Temple and Schur bounds for Ni₂Cr₂ as a cubane

Sites 1, 2 are Ni²⁺ (s = 1); sites 3, 4 are Cr³⁺ (s = 3/2). H = Σ J Sᵢ·Sⱼ over 6 bonds (model values, cm⁻¹):
J = 20 on 2–3, 3–4
J = 16 on 1–4
J = −8 on 1–2
J = −4 on 1–3, 2–4
Bound E(S), the lowest energy of total spin S, and find the ground state's spin.

Bounds are rounded outwards (lower ones down, upper ones up), and the squared elements w and the terms of Schur's sum are rounded up. Errors and differences come from the printed numbers.

With S(…) summing spins, H is H₀ = −4 S₁·S₃ − 4 S₂·S₄ + 20 S(1,3)·S(2,4) plus V = −28 S₁·S₂ − 4 S₁·S₄. If S(1,3) and S(2,4) have spins a and b, H₀ has Kambe's levels ε = −12 a(a+1) − 12 b(b+1) + 10 S(S+1) + 23. Piece by piece,
  −28 S₁·S₂ ≥ −28×1×1 = −28
  −4 S₁·S₄ ≥ −4×1×(3/2) = −6
So V ≥ −28 − 6 = −34.

By Weyl, a sector's nth level is at least its nth ε − 34; ρ is this bound for n = 2. Its first Kambe state has ⟨H⟩ = η ≥ E, where each bond of V adds J × projection factors × the dot product of the groups it joins. V's squared elements w to other states follow from 6j symbols, and only nonzero ones are listed. Temple gives E ≥ η − Σw/(ρ − η) if η < ρ. The Schur complement gives E ≥ L if L < ρ and Σ w/(ε − 34 − L) ≤ η − L.

S = 0, 3 multiplets: (a, b) = (5/2, 5/2) at ε = −187, (3/2, 3/2) at −67, (1/2, 1/2) at 5.
  η = −187 − 28×(2/5)×(2/5)×(−35/4) − 4×(2/5)×(3/5)×(−35/4) = −139.4, and ρ = −101.
  To (3/2, 3/2) at −67: w = (−28 + 4)²×27/50 = 311.04
  Temple: E ≥ −139.4 − 311.04/38.4 ≥ −147.50.
  Schur: L = −146.28 works, as 311.04/45.28 ≤ 6.87 ≤ 6.88.

S = 1, 7 multiplets: (a, b) = (5/2, 5/2) at ε = −167, (3/2, 5/2) at −107, (5/2, 3/2) at −107, (3/2, 3/2) at −47, …
  η = −167 − 28×(2/5)×(2/5)×(−31/4) − 4×(2/5)×(3/5)×(−31/4) = −124.84, and ρ = −141.
  To (3/2, 5/2) at −107: w = (−2×28 − 3×4)²×21/625 < 155.4
  To (5/2, 3/2) at −107: w = (−28 + 4)²×84/625 < 77.42
  To (3/2, 3/2) at −47: w = (−28 + 4)²×567/1250 < 261.3
  Temple fails, as η ≥ ρ.
  Schur: L = −151.26 works, as 155.4/10.26 + 77.42/10.26 + 261.3/70.26 ≤ 15.147 + 7.546 + 3.72 = 26.413 ≤ 26.42.

S = 2, 8 multiplets: (a, b) = (5/2, 5/2) at ε = −127, (3/2, 5/2) at −67, (5/2, 3/2) at −67, (1/2, 5/2) at −31, …
  η = −127 − 28×(2/5)×(2/5)×(−23/4) − 4×(2/5)×(3/5)×(−23/4) = −95.72, and ρ = −101.
  To (3/2, 5/2) at −67: w = (−2×28 − 3×4)²×54/625 < 399.52
  To (5/2, 3/2) at −67: w = (−28 + 4)²×216/625 < 199.07
  To (3/2, 3/2) at −7: w = (−28 + 4)²×189/625 < 174.19
  Temple fails, as η ≥ ρ.
  Schur: L = −123.93 works, as 399.52/22.93 + 199.07/22.93 + 174.19/82.93 ≤ 17.4235 + 8.6817 + 2.1005 = 28.2057 ≤ 28.21.

Diagonalization certifies −143.220 ≤ E(0) ≤ −143.219. Errors from that upper end, relative to η − E ≈ −139.4 + 143.219 = 3.819, with Schur and Ritz keeping the lowest Kambe states exactly:
  Weyl: ≥ −221 (2037%)
  Temple: ≥ −147.50 (112%)
  1 state: ≥ −146.28 (80%), ≤ −139.4 (100%)
  2 states: ≥ −143.303 (2.2%), ≤ −142.99 (6.0%)

For other spins Weyl gives E(3) ≥ −101 from (5/2, 5/2), E(4) ≥ −21 from (5/2, 5/2), E(5) ≥ 79 from (5/2, 5/2). That leaves S = 0 and 1 open. With every sector diagonalized, E(0) ≤ −143.219 and any other spin has E ≥ −134.372, so 0 is lowest, by at least 8.847 cm⁻¹.